A ladder of bounds on the lowest ¹A₁′, ³E₁′ and ³A₂″ levels of H₇⁵⁺ (pentagonal bipyramid, R = 3 bohr)

Two electrons move in the continuum around fixed nuclei: H(1) and H(2) are the poles of a pentagonal bipyramid with every edge R, and H(3), H(4), H(5), H(6) and H(7) go round its equator, where R = 3. In atomic units Ĥ = h₁ + h₂ + 1/r₁₂, with h = −∇²/2 − 1/r_H(1) − 1/r_H(2) − 1/r_H(3) − 1/r_H(4) − 1/r_H(5) − 1/r_H(6) − 1/r_H(7). Energies omit the nuclear repulsion, 15·1/3 + 1/3.154 + 5·1/4.854 ≈ 6.347. The point group is D5h, with H(1) at (0, 0, 1.58) and H(3) at (2.55, 0, 0) and the others placed by symmetry. In each of the sectors ¹A₁′ (totally symmetric), ³E₁′ (transforming like x) and ³A₂″ (transforming like z), the levels are E₀ ≤ E₁ ≤ …, with each multiplet counted once. Enclose E₀.

Bounds are rounded outwards (lower ones and ρ down, upper ones up). Percentage gaps come from the printed numbers.

The simplest bound unites the centres. With the hydrogen-like g_A = −∇²/2 − 7/r_A, h = (1/7)g_H(1) + (1/7)g_H(2) + (1/7)g_H(3) + (1/7)g_H(4) + (1/7)g_H(5) + (1/7)g_H(6) + (1/7)g_H(7), so dropping the repulsion and filling each g's shells gives at least −49 for singlets (1s²) and −30.625 for triplets (1s 2s). The states of h below −1.02 are counted by the eigenvalues above 1 of its Birman–Schwinger kernel. Expanding that in 1428 Sturmians, with a bound on the rest, shows that eigenvalue number 29 is at most 0.976, so there are only 28: 5×a₁′ + 4×e₁′ + 3×a₂″ + 3×e₂′ + 2×e₁″ + e₂″. Gaussian orbitals |i⟩ approximate those, and e₁′ + e₂′ + a₂″ more allow for correlation. Bounds on their residuals prove h ≥ Σ eᵢ|i⟩⟨i| − 1.02(1 − P), where P projects on all 33. These are the main ones used below, with their radius about the centre of charge, their mean inverse distance from each kind of centre (which shows where they sit) and their e:

orbital | √⟨r²⟩ | ⟨1/r_H(1)⟩ | ⟨1/r_H(3)⟩ | e
1a₁′ | 1.85 | 0.60 | 0.39 | −2.7497
1e₁′ | 2.47 | 0.39 | 0.44 | −2.3383
1a₂″ | 2.04 | 0.77 | 0.33 | −2.3359
2a₁′ | 2.60 | 0.53 | 0.42 | −2.0813
1e₂′ | 2.8 | 0.34 | 0.47 | −2.0216
3a₁′ | 2.8 | 0.47 | 0.31 | −1.6776
2e₁′ | 3.2 | 0.37 | 0.35 | −1.4600
2a₂″ | 3.5 | 0.41 | 0.29 | −1.4381

¹A₁′ has 5·6/2 (a₁′⊗a₁′) + 5·6/2 (e₁′⊗e₁′) + 4·5/2 (a₂″⊗a₂″) + 4·5/2 (e₂′⊗e₂′) + 2·3/2 (e₁″⊗e₁″) + 1·2/2 (e₂″⊗e₂″) = 54 configurations. ³E₁′ has 5·5 (a₁′⊗e₁′) + 5·4 (e₁′⊗e₂′) + 4·2 (a₂″⊗e₁″) + 4·3/2 (e₂′⊗e₂′) + 2·1 (e₁″⊗e₂″) = 61 configurations. ³A₂″ has 5·4 (a₁′⊗a₂″) + 5·2 (e₁′⊗e₁″) + 4·1 (e₂′⊗e₂″) = 34 configurations. Without repulsion a configuration has its bare energy, the sum of its e. A state with an electron outside P is only known to lie above −2.7497 − 1.02 = −3.7697, a ceiling on every bound from these orbitals. Bazley's projection restores part of the repulsion: by Cauchy–Schwarz, 1/r₁₂ is at least the operator that is (Q r₁₂ Q)⁻¹ on a set Q of configurations and 0 elsewhere, so that replacement lowers every level.

Alone in Q, a configuration is lifted by 1/⟨r₁₂⟩, which is less than its true ⟨1/r₁₂⟩, while the others stay at their bare energies. The lowest few are:

sector | configuration | bare | ⟨r₁₂⟩ | bare + 1/⟨r₁₂⟩ | ⟨1/r₁₂⟩
¹A₁′ | (1a₁′)² | −2.7497 − 2.7497 = −5.4994 | 2.415 | −5.09 | 0.527
¹A₁′ | 1a₁′ 2a₁′ | −2.7497 − 2.0813 = −4.8310 | 2.893 | −4.49 | 0.479
¹A₁′ | (1e₁′)² | −2.3383 − 2.3383 = −4.6766 | 3.114 | −4.36 | 0.476
¹A₁′ | (1a₂″)² | −2.3359 − 2.3359 = −4.6718 | 2.594 | −4.29 | 0.552
³E₁′ | 1a₁′ 1e₁′ | −2.7497 − 2.3383 = −5.0880 | 3.269 | −4.78 | 0.345
³E₁′ | 1e₁′ 2a₁′ | −2.3383 − 2.0813 = −4.4196 | 3.729 | −4.15 | 0.314
³E₁′ | 1e₁′ 1e₂′ | −2.3383 − 2.0216 = −4.3599 | 3.501 | −4.07 | 0.333
³E₁′ | 1a₁′ 2e₁′ | −2.7497 − 1.4600 = −4.2097 | 3.455 | −3.92 | 0.346
³A₂″ | 1a₁′ 1a₂″ | −2.7497 − 2.3359 = −5.0856 | 2.988 | −4.75 | 0.375
³A₂″ | 1a₂″ 2a₁′ | −2.3359 − 2.0813 = −4.4172 | 3.317 | −4.12 | 0.333
³A₂″ | 1a₁′ 2a₂″ | −2.7497 − 1.4381 = −4.1878 | 3.746 | −3.92 | 0.313
³A₂″ | 1a₂″ 3a₁′ | −2.3359 − 1.6776 = −4.0135 | 3.497 | −3.73 | 0.363

With Q made of all configurations of the lowest orbitals (27 s in all), each sector's first two levels are bounded as follows:

orbitals | size of Q in ¹A₁′ | E₀ ≥ | E₁ ≥ | size of Q in ³E₁′ | E₀ ≥ | E₁ ≥ | size of Q in ³A₂″ | E₀ ≥ | E₁ ≥
1 | 1 | −5.0853 | −4.8310 | 0 | −5.0880 | −4.4196 | 0 | −5.0856 | −4.4172
3 | 2 | −5.0760 | −4.8310 | 1 | −4.7822 | −4.4196 | 0 | −5.0856 | −4.4172
4 | 3 | −5.0691 | −4.8310 | 1 | −4.7822 | −4.4196 | 1 | −4.7510 | −4.4172
5 | 5 | −5.0643 | −4.4977 | 2 | −4.7774 | −4.3599 | 2 | −4.7510 | −4.1878
8 | 9 | −5.0540 | −4.4950 | 4 | −4.7715 | −4.2097 | 3 | −4.7402 | −4.1878
14 | 14 | −5.0510 | −4.4906 | 12 | −4.7652 | −4.1342 | 5 | −4.7372 | −4.1878
20 | 23 | −5.0502 | −4.4896 | 20 | −4.7645 | −4.1333 | 14 | −4.7338 | −4.1097
28 | 41 | −5.0481 | −4.4855 | 43 | −4.7633 | −4.1307 | 26 | −4.7314 | −4.1057
30 | 46 | −5.0471 | −4.4842 | 51 | −4.7628 | −4.1292 | 28 | −4.7314 | −4.1053
33 | 54 | −5.0468 | −4.4839 | 61 | −4.7626 | −4.1288 | 34 | −4.7309 | −4.1050

For a normalized ψ of K symmetrized correlated Gaussians, λ = ⟨Ĥ⟩ is an upper bound and r = (Ĥ − λ)ψ is the residual. If λ < ρ ≤ E₁, then (Ĥ − E₀)(Ĥ − ρ) ≥ 0, which gives Temple's E₀ ≥ λ − ‖r‖²/(ρ − λ). Even with half its kinetic energy, h is certified to stay above −3.6. So with T the electrons' kinetic energy and any s > 0, Ĥ + c ≥ (T + s)/2 for c = 7.2 + s/2. Dividing the product by Ĥ + c discounts the residual's short wavelengths, and gives the weighted bound E₀ ≥ λ − μ(ρ + c)/(ρ − λ) for a certified μ ≥ 2⟨r|(T + s)⁻¹|r⟩. Both norms are rounded up far enough to cover the rounding of λ.

¹A₁′ has ρ = −4.484, s = 1 and c = 7.7:

K | λ | ‖r‖² | μ | Temple's bound | weighted bound | seconds
1 | −4.917 | 0.533 | 0.172 | −6.15 | −6.195 | 0.1
2 | −4.990 | 0.560 | 0.0932 | −6.10 | −5.583 | 0.2
4 | −5.020 | 0.422 | 0.0365 | −5.808 | −5.239 | 0.5
8 | −5.0331 | 0.253 | 0.00859 | −5.494 | −5.0835 | 1.4
16 | −5.0361 | 0.146 | 0.00207 | −5.301 | −5.0482 | 3.8
32 | −5.03680 | 0.0670 | 0.000349 | −5.159 | −5.03884 | 14
64 | −5.036920 | 0.0283 | 3.92×10⁻⁵ | −5.0882 | −5.037149 | 51

In the last row ρ − λ = 0.552920, so the weighted bound subtracts 3.92×10⁻⁵·3.216/0.552920 ≤ 0.000229.

³E₁′ has ρ = −4.129, s = 1 and c = 7.7:

K | λ | ‖r‖² | μ | Temple's bound | weighted bound | seconds
1 | −4.659 | 0.557 | 0.149 | −5.71 | −5.663 | 0.09
2 | −4.713 | 0.495 | 0.0704 | −5.561 | −5.144 | 0.2
4 | −4.746 | 0.356 | 0.0226 | −5.323 | −4.877 | 0.5
8 | −4.7536 | 0.284 | 0.0103 | −5.209 | −4.8125 | 1.2
16 | −4.7575 | 0.143 | 0.00220 | −4.986 | −4.7700 | 3.3
32 | −4.75832 | 0.0800 | 0.000491 | −4.886 | −4.76111 | 13
64 | −4.758491 | 0.0350 | 7.03×10⁻⁵ | −4.8141 | −4.758890 | 48

In the last row ρ − λ = 0.629491, so the weighted bound subtracts 7.03×10⁻⁵·3.571/0.629491 ≤ 0.000399.

³A₂″ has ρ = −4.105, s = 1 and c = 7.7:

K | λ | ‖r‖² | μ | Temple's bound | weighted bound | seconds
1 | −4.611 | 0.732 | 0.175 | −6.06 | −5.855 | 0.1
2 | −4.683 | 0.622 | 0.0667 | −5.76 | −5.098 | 0.2
4 | −4.711 | 0.424 | 0.0235 | −5.411 | −4.851 | 0.5
8 | −4.7205 | 0.260 | 0.00687 | −5.143 | −4.7607 | 1.2
16 | −4.72329 | 0.135 | 0.00127 | −4.942 | −4.73068 | 4.2
32 | −4.723754 | 0.0664 | 0.000167 | −4.832 | −4.724725 | 15
64 | −4.723813 | 0.0271 | 2.02×10⁻⁵ | −4.7677 | −4.723931 | 51

In the last row ρ − λ = 0.618813, so the weighted bound subtracts 2.02×10⁻⁵·3.595/0.618813 ≤ 0.000118.

Here are the lower bounds together. In brackets is each one's gap to the best upper bound, relative to the ionization energy (the ion's ground energy, from a separate trial function, less this level's upper bound: −2.749 + 5.036 = 2.287 for ¹A₁′, −2.749 + 4.758 = 2.009 for ³E₁′, −2.749 + 4.723 = 1.974 for ³A₂″).

method | ¹A₁′ | ³E₁′ | ³A₂″
united centres | −49 (1922%) | −30.625 (1288%) | −30.625 (1312%)
bare | −5.4994 (20%) | −5.0880 (16%) | −5.0856 (18%)
Bazley, one configuration | −5.0853 (2.1%) | −4.7822 (1.2%) | −4.7510 (1.4%)
Bazley, 33 orbitals | −5.0468 (0.43%) | −4.7626 (0.20%) | −4.7309 (0.36%)
Temple | −5.0882 (2.2%) | −4.8141 (2.8%) | −4.7677 (2.2%)
weighted | −5.037149 (0.010%) | −4.758890 (0.020%) | −4.723931 (0.0060%)
E₀ ∈ | [−5.037149, −5.036920] | [−4.758890, −4.758491] | [−4.723931, −4.723813]

³E₁′ − ¹A₁′ is in [0.278030, 0.278658], and the first row whose bound on ³E₁′ proves that order is "Bazley, one configuration". ³A₂″ − ¹A₁′ is in [0.312989, 0.313336], and the first row whose bound on ³A₂″ proves that order is "Bazley, one configuration". Adding at least 6.347 for the centres puts ¹A₁′ above 1.309, at least 2.309 above separated ground-state H + H + H⁺ + H⁺ + H⁺ + H⁺ + H⁺ (−1/2 − 1/2 = −1). Adding at least 6.347 for the centres puts ³E₁′ above 1.588, at least 2.588 above separated ground-state H + H + H⁺ + H⁺ + H⁺ + H⁺ + H⁺. The lowest triplet is ³E₁′, as the same methods give ³A₂″ ≥ −4.723931, ³A₁′ ≥ −4.4856, ³E₂′ ≥ −4.4424 and at least −4.3583 in every other sector. The last trial functions have these means, which are not bounds (Σ runs over the electrons, and equivalent centres are averaged):

state | kinetic energy | r₁₂ | 1/r₁₂ | Σ1/r_H(1) | Σ1/r_H(3)
¹A₁′ | 0.788 | 2.90 | 0.410 | 1.125 | 0.797
³E₁′ | 1.022 | 3.54 | 0.314 | 0.939 | 0.843
³A₂″ | 1.227 | 3.19 | 0.348 | 1.345 | 0.721